A renormalized lower bound for a spin-½ chain with XZX, XX and YY terms

Each site n ∈ ℤ has a spin ½, with Pauli matrices Xₙ, Yₙ, Zₙ, and

H = Σₙ [−XₙZₙ₊₁Xₙ₊₂ + XₙXₙ₊₁ + 0.75 YₙYₙ₊₁].

Bound the ground-state energy per site, e, by consistent marginals that a matrix-product tensor compresses.

Bounds are rounded outwards (lower ones down, upper ones up). Gaps come from the printed numbers.

Turning every second spin by π about z makes the summand −XₙZₙ₊₁Xₙ₊₂ − XₙXₙ₊₁ − 0.75 YₙYₙ₊₁, and all below is in that frame. Take the matrix-product state with A(↑) = [[4, −1], [1, −1]] and A(↓) = [[3, 2], [−2, 2]]. On the entries 11, 12, 22 of a symmetric M, its transfer map M → ΣAMAᵀ is [[25, 4, 5], [−2, −3, 5], [5, −10, 5]], with leading eigenvalue 26.14. Contracting with the left and right fixed points [[0.801, 0.021], [0.021, 0.199]] and [[0.801, −0.021], [−0.021, 0.199]] (shown rounded) gives ⟨XₙZₙ₊₁Xₙ₊₂⟩ = 0.5727, ⟨XₙXₙ₊₁⟩ = 0.6442 and ⟨YₙYₙ₊₁⟩ = 0.3515, so e ≤ −1.4805. Bond dimension χ = 32 gives e ≤ −1.49062. The best product state found has −1.18519, which puts the correlation energy at about 0.30543. Gaps to −1.49062, in brackets below, are fractions of that.

Minimizing the energy over density matrices of a window whose left and right marginals agree gives e ≥ −1.931 on 3 sites (144%), −1.597 on 4 (35%), −1.536 on 5 (15%), −1.520 on 6 (9.6%), −1.516 on 7 (8.3%) and −1.4966 on 8 (2.0%), the last in 12 s.

Beyond six sites, keep only ω = (1⊗W⊗1)ρ(1⊗W⊗1)ᵀ, of side 4χ², where W sends the inner spins to the product of their matrices: ↑↑ → [[15, −3], [3, 0]], ↑↓ → [[14, 6], [5, 0]], ↓↑ → [[14, −5], [−6, 0]], ↓↓ → [[5, 10], [−10, 0]], and so on. If R and L multiply in one more spin's matrix on the right and on the left, the next length's ω′ ⪰ 0 has tr_right ω′ = (1⊗R)ω(1⊗R)ᵀ and tr_left ω′ = (L⊗1)ω(L⊗1)ᵀ. The state is also averaged over the rotation by π about z, which the six-site ρ must respect. The true state meets all these conditions whatever the tensor, so each entry below is a lower bound on e. A column ends when it stalls, closes the gap or grows costly.

sites | side of ρ | the tensor above | a χ = 3 tensor with energy −1.4894 | a χ = 4 tensor with energy −1.49000
8 | 256 | −1.505 (4.7%), 0.2 s | −1.4967 (2.0%), 0.6 s | −1.4966 (2.0%), 3 s
12 | 4096 | −1.504 (4.4%), 0.4 s | −1.4940 (1.1%), 1 s | −1.4923 (0.55%), 14 s
16 | 65536 | −1.504 (4.4%), 0.6 s | −1.4938 (1.0%), 3 s | −1.49139 (0.25%), 23 s
24 | 2²⁴ | not run | −1.4937 (1.0%), 6 s | −1.49128 (0.22%), 45 s
32 | 2³² | not run | −1.4937 (1.0%), 8 s | not run

Compression leaves a gap of 0.00066 at best in this table, 9.1 times smaller than the 0.00598 of eight full sites. A random χ = 2 tensor gives −1.514 (7.7%) on 12 sites. Altogether −1.49128 ≤ e ≤ −1.49062. The lower bound comes from the table's entry for 24 sites and χ = 4, and the upper from the state with χ = 32, by separate certificates that are not printed.

uncertified mean, in the turned frame | optimum on 24 sites, χ = 4 | a trial state of large χ
XₙZₙ₊₁Xₙ₊₂ | 0.5719 | 0.5710
XₙXₙ₊₁ | 0.6158 | 0.6186
YₙYₙ₊₁ | 0.4048 | 0.4013